Band bottom of a body-centred tetragonal array of quantum dots with space group I4/mmm

A particle in the infinite continuum has H = −∇²/(4π²) + V. The cell is spanned by perpendicular vectors of lengths 1, 1 and 1.25, with the extra translation (1/2, 1/2, 1/2). With centres in fractional coordinates, V = −1 in balls of radius 0.12 centred at (0, 1/4, 0.15), (0, 1/4, 0.85), (0, 3/4, 0.15), (0, 3/4, 0.85), (1/4, 0, 0.15), (1/4, 0, 0.85), (1/4, 1/2, 0.35) and (1/4, 1/2, 0.65); and V = 0 elsewhere. Bound its least energy E₀.

Bounds are rounded outwards (lower ones down, upper ones up), and each term in a sum's upper bound is rounded up. Percentage widths come from the printed numbers.

The balls fill f = 16×(4π/3)×0.12³/1.25 ≈ 0.092649 of the cell. So ⟨V⟩ ≈ −0.092649, its variance is σ² ≈ 0.08407, and −1 ≤ E₀ ≤ −0.0926. Wave vectors are listed in the reciprocal basis, so exp(2πi G·r) is periodic for integers G = (h, j, l) with h + j + l even, and |G|² = h² + j² + 0.64l². The ground state is periodic, and every wave but the constant has kinetic energy t = |G|² ≥ 1.64. Temple's bound is ⟨V⟩ − σ²/(1.64 − 1 − ⟨V⟩) ≥ −0.208. Capping all those t at 1.64 lowers H to 1.64 + V minus 1.64 times the projector on the constant. So E is a lower bound if 1.64 + V − E is positive, with harmonic mean at least 1.64. At E = −0.1844 that mean is 1/(0.092649/0.8244 + 0.907351/1.8244) ≈ 1.64008.

The Fourier coefficients are V(G) = V f F S, where F = 3(sin x − x cos x)/x³ at x = 2π|G| × radius, and S is the mean of exp(−2πi G·r) over the centres. Let w sum |V(G)|² over a set of equivalent G, so that by Parseval the w total σ². Among the first shells, it vanishes for (1, 1, 0), (2, 0, 0), (1, 1, 2) and (2, 0, 2). Off the constant, H ≥ t − 1, so by the Schur complement any E below 0.64 with Σ w/(t − 1 − E) ≤ ⟨V⟩ − E is a lower bound. Try E = −0.1116, with F and w calculated from unrounded values:

G | count | t | x | F | S | w | w/(t − 0.8884) ≤
(1, 0, 1) | 8 | 1.64 | 0.97 | 0.910 | 0.294 | 0.004910 | 0.00654
(0, 0, 2) | 2 | 2.56 | 1.21 | 0.862 | −0.309 | 0.00122 | 0.00073
(2, 1, 1) | 16 | 5.64 | 1.79 | 0.714 | −0.294 | 0.006047 | 0.00128
(1, 0, 3) | 8 | 6.76 | 1.96 | 0.665 | −0.476 | 0.006864 | 0.00117

The remaining 0.06503, or 77% of σ², has t ≥ 8 and adds at most 0.00915. The total, 0.01887, is under ⟨V⟩ − E ≥ 0.01895, so E₀ ≥ −0.1116, which beats −0.1844.

In real space, cut out a ball of radius 0.176 around each dot, with a free (Neumann) wall, which can only lower the energy. These don't overlap, and H ≥ 0 between them. At E = −0.327 the radial solution sin(qr)/r has q ≈ 5.1545, no node, and u′/u ≈ −1.0909 at r = 0.12. The outer solution, with decay rate 3.593 and no slope at the wall, has the lower value −1.0911 there. Joined, they make a positive u with Hu ≥ Eu, so E₀ ≥ −0.327, which is no better than −0.1116.

Now keep all waves below t = Λ, and write [g] for a function's matrix in them. Schur's bound subtracts ([V²] − [V]²)/(Λ − 1 − E) from [V]. Capping the kinetic energy at Λ replaces [V] by [1/(Λ + V − E)]⁻¹ − Λ + E, since a positive g is at least [1/g]⁻¹. Either way, E is a lower bound if t plus that matrix has no eigenvalue below E.

waves | Λ | Ritz (upper) | Schur | capped | width/(⟨V⟩ − E₀) | time
1 | 1.64 | −0.092 | −0.194 | −0.185 | 885% | 4 ms
15 | 4 | −0.096 | −0.124 | −0.122 | 247% | 5 ms
59 | 8 | −0.0983 | −0.1087 | −0.1083 | 95% | 11 ms
161 | 16 | −0.1021 | −0.1049 | −0.1048 | 26% | 47 ms
395 | 29 | −0.10311 | −0.10393 | −0.10391 | 7.6% | 0.3 s
1001 | 52.8 | −0.10316 | −0.10357 | −0.10356 | 3.8% | 3.0 s

So −0.10356 ≤ E₀ ≤ −0.10316. The table's percentages take ⟨V⟩ − E₀ as 0.010511. From 161 waves on, the width falls about as Λ^−1.6. The Ritz state has kinetic energy 0.011, and 11% of its weight in the balls, which fill 9.3%.

Second-order perturbation theory has Σw/t ≈ 0.00299 + 0.00048 + 0.00107 + 0.00102, plus at most 0.00813. Its energy, in [−0.1064, −0.0982], isn't placed on either side of E₀ by these bounds.

At other strengths:

V scaled by | ⟨V⟩ | capped, one wave | E₀ from 395 waves
−1 | 0.0926 | 0.0588 | [0.08321, 0.08381]
0.25 | −0.0232 | −0.0269 | [−0.02382, −0.02377]
1 | −0.0926 | −0.1844 | [−0.10391, −0.10311]
4 | −0.3706 | −2.5943 | [−0.609, −0.587]